The best order of 8 unequal ions on a ring

8 classical particles move on a circle of radius 1: 2 of kind A (charge q = 1), 1 of kind B (charge q = 2), 3 of kind C (charge q = 3), 1 of kind D (charge q = 4) and 1 of kind E (charge q = 6). A pair at chord distance r adds qq′/r. Find the order in the ground state, and enclose its energy E₀.

Bounds, including the cost of other orders, are rounded outwards (lower ones down, upper ones up), and the closest rival's energy down and its slack up. Percentages come from the printed bounds.

Clusters first. Each pair is best off diametrically opposite, which gives AA 1 × 0.5, AB 2 × 1, AC 6 × 1.5, AD 2 × 2, AE 2 × 3, BC 3 × 3, BD 1 × 4, BE 1 × 6, CC 3 × 4.5, CD 3 × 6, CE 3 × 9, DE 1 × 12. So E₀ ≥ 111. The sum of a triple's three such pair energies has the minimum (certified as below) AAB 2.859 (×1), AAC 3.954 (×3), AAD 5.032 (×1), AAE 7.158 (×1), ABC 6.228 (×6), ABD 7.859 (×2), ABE 11.073 (×2), ACC 8.437 (×6), ACD 10.611 (×6), ACE 14.895 (×6), ADE 18.665 (×2), BCC 12.079 (×3), BCD 14.893 (×3), BCE 20.409 (×3), BDE 24.912 (×1), CCC 15.588 (×1), CCD 19.019 (×3), CCE 25.733 (×3), CDE 30.938 (×3). Each pair lies in 6 triples, and dividing the total by 6 gives E₀ ≥ 125.47. The 70 clusters of 4, divided by 15, give 137.04. The 56 clusters of 5, divided by 20, give 146.83.

In a fixed cyclic order a pair's angle θ stays between 0 and 2π, and with r = 2 sin(θ/2) its energy has a second derivative of at least (1/8)qq′. Under shifts δ with Σqδ = 0, the pairs' Taylor terms ½ × (1/8)qq′(δ − δ′)² add up to (23/16)Σqδ², as Σq = 23. So trial angles with net torques G (per radian) bound their whole order by E ≥ E_trial − Σ (4/23)G²/q. Take ACCCBDAE at 0, 36.1, 84.5, 132.8, 175.2, 222.6, 263.6, 312.1 degrees. For each later particle, a row gives the distance, the pair energy and the torque on that particle, each calculated from the angles.
A₁ | 0.62, 4.841102, 7.4276 | 1.345, 2.230925, 1.228 | 1.833, 1.636906, 0.3576 | 1.998, 1.000878, 0.021 | 1.863, 2.146634, −0.4185 | 1.491, 0.670712, −0.2998 | 0.812, 7.390268, −8.3189
C₂ | 0.82, 10.977671, 12.2132 | 1.494, 6.022335, 2.6781 | 1.874, 3.201785, 0.597 | 1.997, 6.009666, −0.1706 | 1.831, 1.638786, −0.3605 | 1.338, 13.450289, −7.469
C₃ | 0.818, 10.999032, 12.2656 | 1.423, 4.21696, 2.0829 | 1.868, 6.42472, 1.2299 | 2, 1.500046, 0.0059 | 1.83, 9.836499, −2.1692
C₄ | 0.723, 8.295896, 10.694 | 1.412, 8.50013, 4.2649 | 1.818, 1.649737, 0.3777 | 2, 9.000168, 0.0275
B₅ | 0.804, 9.951542, 11.3351 | 1.394, 1.43438, 0.7375 | 1.86, 6.450937, 1.2738
D₆ | 0.7, 5.710902, 7.6373 | 1.408, 17.045098, 8.5972
A₇ | 0.821, 7.304267, 8.1074
particle | G | slack
A₁ | 0.003 | 1.57×10⁻⁶
C₂ | −0.0606 | 0.000213
C₃ | 0.0261 | 3.95×10⁻⁵
C₄ | −0.0628 | 0.000229
B₅ | 0.0485 | 0.000205
D₆ | 0.0063 | 1.73×10⁻⁶
A₇ | −0.0093 | 1.50×10⁻⁵
E₈ | 0.0488 | 6.90×10⁻⁵
The rows' pair energies sum to 19.917425 + 41.300532 + 32.977257 + 27.445931 + 17.836859 + 22.756 + 7.304267. The minimum for ACCCBDAE is therefore in [169.53749, 169.53828].

trial for ACCCBDAE | lower | upper | gap/E₀
equal spacing | 161.5 | 170.2 | 5.1%
equilibrium rounded to 5° | 167.4 | 169.8 | 1.4%
equilibrium rounded to 1° | 169.44 | 169.55 | 0.065%
equilibrium rounded to 0.1° | 169.53749 | 169.53828 | 0.00047%
Measured from the final upper bound, the cluster bounds leave 35%, 26%, 19% and 13%.

The closest rival, ACBDCCAE, taken at 0, 35.9, 78.4, 125.8, 179.6, 228.4, 264.5, 312.3, has the torques 0.008, 0.01, 0.005, −0.047, 0.07, −0.032, −0.015, 0.001, so it can't go below its energy less its slack, 169.54486 − 0.00050 = 169.54436. Certifying all 210 orders (up to rotation and reflection) at their equilibria, in interval arithmetic, took 0.4 s. The table has the lowest 14 and the highest two.
rank | order | spacings, each to the nearest degree | E, at least
1 | ACCCBDAE | 36, 48, 48, 42, 47, 41, 49, 48 | 169.538195
2 | ACBDCCAE | 36, 42, 47, 54, 49, 36, 48, 48 | 169.54481
3 | ACCBDCAE | 36, 48, 42, 47, 54, 36, 48, 48 | 169.5495
4 | ABDCCCAE | 31, 47, 54, 49, 49, 36, 48, 47 | 169.5729
5 | ACCBCDAE | 36, 48, 42, 42, 54, 41, 49, 48 | 169.5774
6 | ACBCCDAE | 36, 42, 42, 48, 54, 41, 49, 48 | 169.5819
7 | ACCCBEAD | 35, 48, 48, 43, 56, 49, 41, 39 | 169.5847
8 | ACBCDCAE | 36, 42, 42, 54, 54, 36, 48, 48 | 169.5847
9 | ACCCADBE | 36, 48, 48, 35, 39, 48, 57, 48 | 169.5896
10 | ACADCCBE | 36, 35, 39, 54, 49, 43, 56, 48 | 169.5908
11 | ACBEACCD | 35, 43, 56, 48, 36, 49, 54, 39 | 169.5923
12 | ACCADCBE | 36, 48, 35, 39, 54, 43, 56, 48 | 169.5940
13 | ACCBEACD | 35, 48, 43, 56, 48, 36, 54, 39 | 169.5965
14 | ABCDCCAE | 30, 42, 54, 54, 49, 36, 48, 47 | 169.6070
209 | AABCCEDC | 22, 28, 41, 49, 64, 70, 54, 33 | 170.385
210 | AABCDECC | 22, 28, 41, 54, 70, 64, 48, 33 | 170.391
The first equilibrium's energy is at most 169.538196. So 169.538195 ≤ E₀ ≤ 169.538196, and the ground state is ACCCBDAE. Any inequivalent order costs at least 0.0066 more, about 0.0039% of E₀.